The first electron miniband of a CdZnSe/ZnSe superlattice with three layers in 8.3 nm

At zero in-plane momentum, an electron's envelope u(z) has H = −(d/dz) p (d/dz) + V, with p = (38.1/m) meV nm² for a relative mass m. These model layers repeat without end:

layer | material | d (nm) | V (meV) | m
1 | ZnSe | 1.5 | 250 | 0.16
2 | Cd0.3Zn0.7Se | 6 | 0 | 0.14
3 | Cd0.15Zn0.85Se | 0.8 | 120 | 0.15

Enclose miniband 1 for all Bloch vectors, in meV.

All bounds are rounded outwards (lower ones down, upper ones up). Widths, gaps and percentages come from the printed bounds.

A free (Neumann) cut lets u jump, so it can only lower the levels. A hard (Dirichlet) one forces u = 0, and can only raise them. Neither leaves any dependence on the Bloch vector. Cutting all three interfaces leaves boxes with levels V + p(jπ/d)², from j = 0 if free and j = 1 if hard. Here p ≈ 238.13, 272, 254 and pπ²/d² ≈ 1045, 74.6, 3917. Rounded outwards, the free levels start 0, 74 and the hard ones 75, 299.

Each level is certified by a count. A layer's solution with end values u and w gives ⟨H − E⟩ = a(u² + w²) − 2buw, where q = √(|E − V|/p), a = pq cot qd and b = pq/sin qd (hyperbolic if E < V). Adding these forms gives an exact Schur complement, a cyclic matrix in which neighbouring interfaces couple by −b (the last by +b if u is antiperiodic). So the levels below E number Σ ⌊qd/π⌋, over layers with E > V, plus that matrix's negative pivots (Wittrick–Williams).

By Floquet theory the bottom of miniband 1 is the first periodic level. At E = 31.1, with p and q unrounded in the later columns:

layer | E − V | q | qd | a | b
1 | −218.9 | 0.9588 | 1.438 | 255.57 | 114.85
2 | 31.1 | 0.3381 | 2.028 | −45.30 | 102.54
3 | −88.9 | 0.5916 | 0.473 | 340.86 | 305.95

From the interface before layer 1, the diagonal is 596.43, 210.27, 295.56 and the corner entry −305.95. These rounded entries have pivots 596, 188, 0.074, of the same signs as the exact ones, so the count is 0 + 0 = 0 and the bottom is above 31.1.

The top of miniband 1 is the first antiperiodic level. At E = 42.2:

layer | E − V | q | qd | a | b
1 | −207.8 | 0.9342 | 1.401 | 251.18 | 116.65
2 | 42.2 | 0.3938 | 2.363 | −108.57 | 152.55
3 | −77.8 | 0.5534 | 0.443 | 337.98 | 307.36

From the interface before layer 1, the diagonal is 589.16, 142.61, 229.41 and the corner entry 307.36. These rounded entries have pivots 589, 120, −1.3, of the same signs as the exact ones, so the count is 0 + 1 = 1 and the top is below 42.2.

Bisecting on the same count gives the levels for each choice of cut:

cut at | bottom ≥ | top ≤ | excess over the last row's width | time
every interface | 0 | 75 | 579% | –
middle of layer 1 only | 30.58 | 42.53 | 8.1% | 32 ms on average
middle of layer 2 only | 30.7 | 118.4 | 694% | –
middle of layer 3 only | 21.6 | 47.8 | 137% | –
no cut | 31.10 | 42.15 | – | 32 ms

The free cut in layer 1 loses about 0.52 at the bottom. Adding γu² just after it and subtracting γu² just before it changes nothing in the uncut crystal, but makes the bound 30.97 at γ = 22, 31.10 at γ = 43 and 30.48 at γ = 87 meV nm. These γ are chosen from the uncut crystal's edge state, as about half, once and twice its p(du/dz)/u ≈ 43.4 there.

With no cut, the bottom is also at most 31.11 and the top at least 42.14, so the width lies in [11.03, 11.05]. Miniband 2 starts in [119.66, 119.67], so the gap above lies in [77.51, 77.53].